Free energy of a mixed-spin Heisenberg cluster of six sites

Quantum spins a, b, c, d, e of size 3/2 and f of size 1/2 have H = ΣJ S·S′ = −(a·b + a·e + b·c + c·d + d·e) + a·f + c·f + d·f + e·f. With ħ and Boltzmann's constant 1, bound F = −T ln Z at T = 3.

Bounds are rounded outwards (lower ones down, upper ones up), and the gaps between them come from the printed numbers.

There are 4⁵ × 2 = 2048 states. With X = S(S + 1) = 15/4 and 3/4, the means mₙ of Hⁿ over them are m₁ = 0, m₂ = ΣJ²XX′/3 = (5×(15/4)² + 4×(3/4)×(15/4))/3 = 435/16 and, with three triangles, aef, cdf and def, m₃ = (2/3)ΣΠ(JX) − ΣJ³XX′/6 = (2/3)(−3×675/64) − (−945/16)/6 = −45/4. Exact integer traces give the next ones as 531165/256, −32835/8, 991476735/4096, −1046178105/1024.

Adding angular momenta, −b·(a + c) ≥ −9/2, −e·(a + d) ≥ −9/2, f·(a + c + d + e) ≥ −7/2 and −c·d ≥ −9/4, so H ≥ −59/4. Likewise −b·(a + c) ≤ 6, −e·(a + d) ≤ 6, f·(a + c + d + e) ≤ 3 and −c·d ≤ 15/4, so H ≤ 75/4.

Z/2048 is the mean over the spectrum of φ(x) = exp(−(1/3)x), whose derivatives alternate in sign. A Gauss, Radau or Lobatto rule replaces the spectrum by a few weighted nodes with the same first K moments. It fixes none, one or both of those two ends as nodes, and the others are the roots of an orthogonal polynomial. By Hermite's remainder it overestimates Z if it has a node at −59/4, and otherwise underestimates it.
K = 2: Radau gives (435/3916) φ(−59/4) + 0.8889 φ(435/236) ≈ 15.17 + 0.48, so F ≥ −31.126.
   Radau gives (375/404) φ(−29/20) + (29/404) φ(75/4) ≈ 1.505 + 0.0001, so F ≤ −24.100.
K = 3: Lobatto gives 0.070966 φ(−59/4) + 0.8962 φ(64/133) + 0.03283 φ(75/4) ≈ 9.690 + 0.763 + 6×10⁻⁵, so F ≥ −29.915.
   Gauss, from the roots of 464x² + 192x − 12615, gives 0.4802 φ(−5.425) + 0.5198 φ(5.011) ≈ 2.929 + 0.098, so F ≤ −26.196.
K = 4: Radau, from the roots of 684016x² − 2397512x − 13655835, gives 0.02897457 φ(−59/4) + 0.6182727 φ(−3.04701) + 0.3527527 φ(6.55206) ≈ 3.956 + 1.707 + 0.040, so F ≥ −28.097.
   Radau, from the roots of 82192x² + 261176x − 1905205, gives 0.35886 φ(−6.6588) + 0.6308 φ(3.481) + 0.01033 φ(75/4) ≈ 3.3028 + 0.1977 + 2×10⁻⁵, so F ≤ −26.632.
K = 5: Lobatto, from the roots of x² − 1.253x − 21.05, gives 0.022276 φ(−59/4) + 0.5259 φ(−4.004) + 0.4474 φ(5.257) + 0.004398 φ(75/4) ≈ 3.0417 + 1.9978 + 0.0776 + 8×10⁻⁶, so F ≥ −27.772.
   Gauss, from the roots of x³ + 2.209x² − 75.40x − 48.80, gives 0.14101 φ(−9.5612) + 0.6392 φ(−0.6387) + 0.2198 φ(7.991) ≈ 3.415 + 0.791 + 0.015, so F ≤ −27.194.
K = 6: Radau, from the roots of x³ − 4.2009x² − 52.937x + 79.163, gives 0.0141889 φ(−59/4) + 0.2926 φ(−6.265) + 0.55302 φ(1.3925) + 0.1402 φ(9.074) ≈ 1.9374 + 2.3617 + 0.3477 + 0.0068, so F ≥ −27.487.
   Radau, from the roots of x³ + 5.466x² − 65.05x − 124.3, gives 0.098099 φ(−10.525) + 0.5998 φ(−1.738) + 0.3003 φ(6.796) + 0.001821 φ(75/4) ≈ 3.276 + 1.071 + 0.031 + 4×10⁻⁶, so F ≤ −27.303.

Twenty traces took 2 s. Gaps are relative to −T ln 2048 − F, which is 4.55 at the last row's midpoint, and K = 11 is skipped.
K | F ≥ | F ≤ | gap
6 | −27.487 | −27.303 | 4.0%
7 | −27.449 | −27.396 | 1.2%
8 | −27.424 | −27.409 | 0.33%
9 | −27.4211 | −27.4180 | 0.068%
10 | −27.41960 | −27.41891 | 0.015%
12 | −27.419404 | −27.419380 | 0.00053%
13 | −27.4193989 | −27.4193956 | 7.3×10⁻⁵%
For the lower bound at K = 6, the bond-by-bond floor −65/4 gives −27.540, and the floor −14.72 from a certified diagonalization gives −27.486.

The susceptibility has χT = tr M²e^(−H/T)/Z, with M = ΣSᶻ. The same rules bound that trace, on the spectrum weighted by M², and it is divided by the opposite bound on Z. The mean of M² over all states is ΣX/3 = 13/2, that of M²H is (2/9)ΣJXX′ = −105/8, and higher powers of H give 6515/32, −153105/128, 9521825/512, −349213945/2048. With K = 12:
T | F ≥ | F ≤ | χT ≥ | χT ≤
12 | −92.639 | −92.638 | 7.691 | 7.692
6 | −48.043 | −48.042 | 9.090 | 9.091
3 | −27.420 | −27.419 | 12.248 | 12.249
3/2 | −19.466 | −19.459 | 16.43 | 16.54
3/4 | −16.83 | −16.72 | 16.89 | 20.60